Closed-form bounds for a C₂₀H₁₄ non-Kekulé diradical with four hexagons in the Hubbard model

The molecule is C₂₀H₁₄, with the SMILES [CH2]C(=C)c1cc2c3c(cc4ccccc4c3c1)[CH]C=C2. Its 20 carbons, numbered in that order, have one π orbital each, and the 23 bonds are 1–2–3, 4–5–…–17, 18–19–20, 2–4, 4–17, 6–20, 7–16, 8–18 and 10–15. The Hamiltonian is H = −t Σ hᵢⱼ + U Σ nᵢ↑nᵢ↓, where hᵢⱼ = Σσ (c†ᵢσ cⱼσ + h.c.) hops along a bond. Here t = 1 and U = 1, so energies are in units of t.

We bracket E₀, the lowest energy of this finite lattice model with 20 π electrons, from the bond graph and its spectrum. Working figures are rounded, while bounds come from interval arithmetic.

Bounds are rounded outwards (lower ones down, upper ones up), and working figures to the nearest. Gaps and percentages come from the printed bounds, and a percentage after “at least” is rounded down.

The graph is bipartite, with the 10 atoms 1, 3, 4, 6, 8, 10, 12, 14, 16 and 19 on one sublattice and 10 on the other, so by Lieb's theorem the ground state has spin 0. Its adjacency matrix A has two zero eigenvalues, and the others are ±x, where y = x² solves y⁹ − 23y⁸ + 219y⁷ − 1130y⁶ + 3472y⁵ − 6571y⁴ + 7643y³ − 5260y² + 1941y − 292 = 0. So x = 2.54147, 2.12117, 1.96233, 1.54235, 1.48725, 1.16521, 1, 0.87452 and 0.69106. Dropping the repulsion gives E₀ ≥ −2Σx ≥ −26.771.

Langer and Mattis's bound splits H − 5 by spin, into two copies of Tσ + 0.25Σsᵢ(nᵢσ − ½), where Tσ is one spin's hopping and sᵢ = 2nᵢ,−σ − 1 = ±1 is conserved. With s the diagonal matrix of those signs, each is at least −½tr√(A² + 0.0625 − 0.25(As + sA)). Changing sign on one sublattice reverses only the last term, so by concavity it can be dropped:
E₀ ≥ 5 − tr√(A² + 0.0625) ≈ 5 − 2(2.5537 + 2.1359 + 1.9782 + 1.5625 + 1.5081 + 1.1917 + 1.0308 + 0.9096 + 0.7349) − 2×0.25 = −22.7108, and the certified bound is E₀ ≥ −22.711.

Counting closed walks avoids the eigenvalues. From tr A² = 46, Jensen's inequality gives E₀ ≥ 5 − 20√(23/10 + 0.0625) ≥ −25.741. The graph has 23 bonds, 34 two-bond paths, 49 three-bond paths, eight three-armed stars and four 6-cycles, so tr A⁴ = 2×23 + 4×34 = 182 and tr A⁶ = 2×23 + 12×34 + 6×49 + 12×8 + 12×4 = 892. The Gauss rule with these moments of y = x² has nodes at the roots of 127y² − 789y + 659, 0.9944 and 5.2182, with weights 13.8179 and 6.1821. It can only overestimate √(y + 0.0625), whose fourth derivative is negative, so E₀ ≥ −23.412, which recovers 77% of the 3.030 that Jensen lost.

For upper bounds, let the two spins fill the negative levels of −A with opposite staggered potentials ±Δ. At Δ = 0.1, with ω = √(x² + Δ²), each eigenvalue ±x contributes −x²/ω to the hopping energy and Δ/ω to the total staggered moment.

x | eigenvalues | ω | x²/ω | Δ/ω
2.54147 | 2 | 2.543 | 2.540 | 0.039
2.12117 | 2 | 2.124 | 2.118 | 0.047
1.96233 | 2 | 1.965 | 1.960 | 0.051
1.54235 | 2 | 1.546 | 1.539 | 0.065
1.48725 | 2 | 1.491 | 1.484 | 0.067
1.16521 | 2 | 1.169 | 1.161 | 0.086
1.00000 | 2 | 1.005 | 0.995 | 0.100
0.87452 | 2 | 0.880 | 0.869 | 0.114
0.69106 | 2 | 0.698 | 0.684 | 0.143
0.00000 | 2 | 0.100 | 0.000 | 1.000

The hopping energy is −26.700, and the moment per atom is m = 0.1712. Each atom's double occupancy is (1 − mᵢ²)/4, and uneven moments only lower the total, so this spin-density wave's repulsion is at most 5(1 − m²) ≈ 4.853, and E₀ ≤ −21.846. A self-consistent unrestricted determinant reaches −21.963, with |n↑ − n↓| = 0.57 (1, 3), 0.31 (9), 0.22 (18), 0.21 (20), 0.16 (5), 0.15 (17), 0.10 (2), 0.08 (11, 13, 15), 0.05 (19), 0.04 (4, 8) and 0.03 (6, 7, 10, 12, 14, 16) on the atoms in brackets.

A product of singlets puts the six-electron ground state on the hexagons {4, 5, 6, 7, 16, 17} and {10, 11, 12, 13, 14, 15} (at most −6.6011 each) and the two-electron one on 2–3, 8–18 and 19–20 (0.5 − √4.25 = −1.5616 each), and leaves one electron on each of atoms 1 and 9. The other eight bonds average to zero, so E₀ ≤ −17.886.

With the unrestricted determinant, −22.711 ≤ E₀ ≤ −21.963, a gap of 3.4% of that state's binding energy from separate atoms. A matrix-product state of bond dimension 200 reaches −22.245, so at least 37% of that gap is on the upper side. The ground state is also a trial state at any other U′, with energy E₀ + (U′ − 1)D, where D = Σ⟨nᵢ↑nᵢ↓⟩. Langer and Mattis's bound is −26.771 at U′ = 0 and −19.463 at U′ = 2, so (−19.463 + 22.245)/1 ≤ D ≤ (−22.245 + 26.771)/1. The mean double occupancy D/20 therefore lies between 0.139 and 0.227.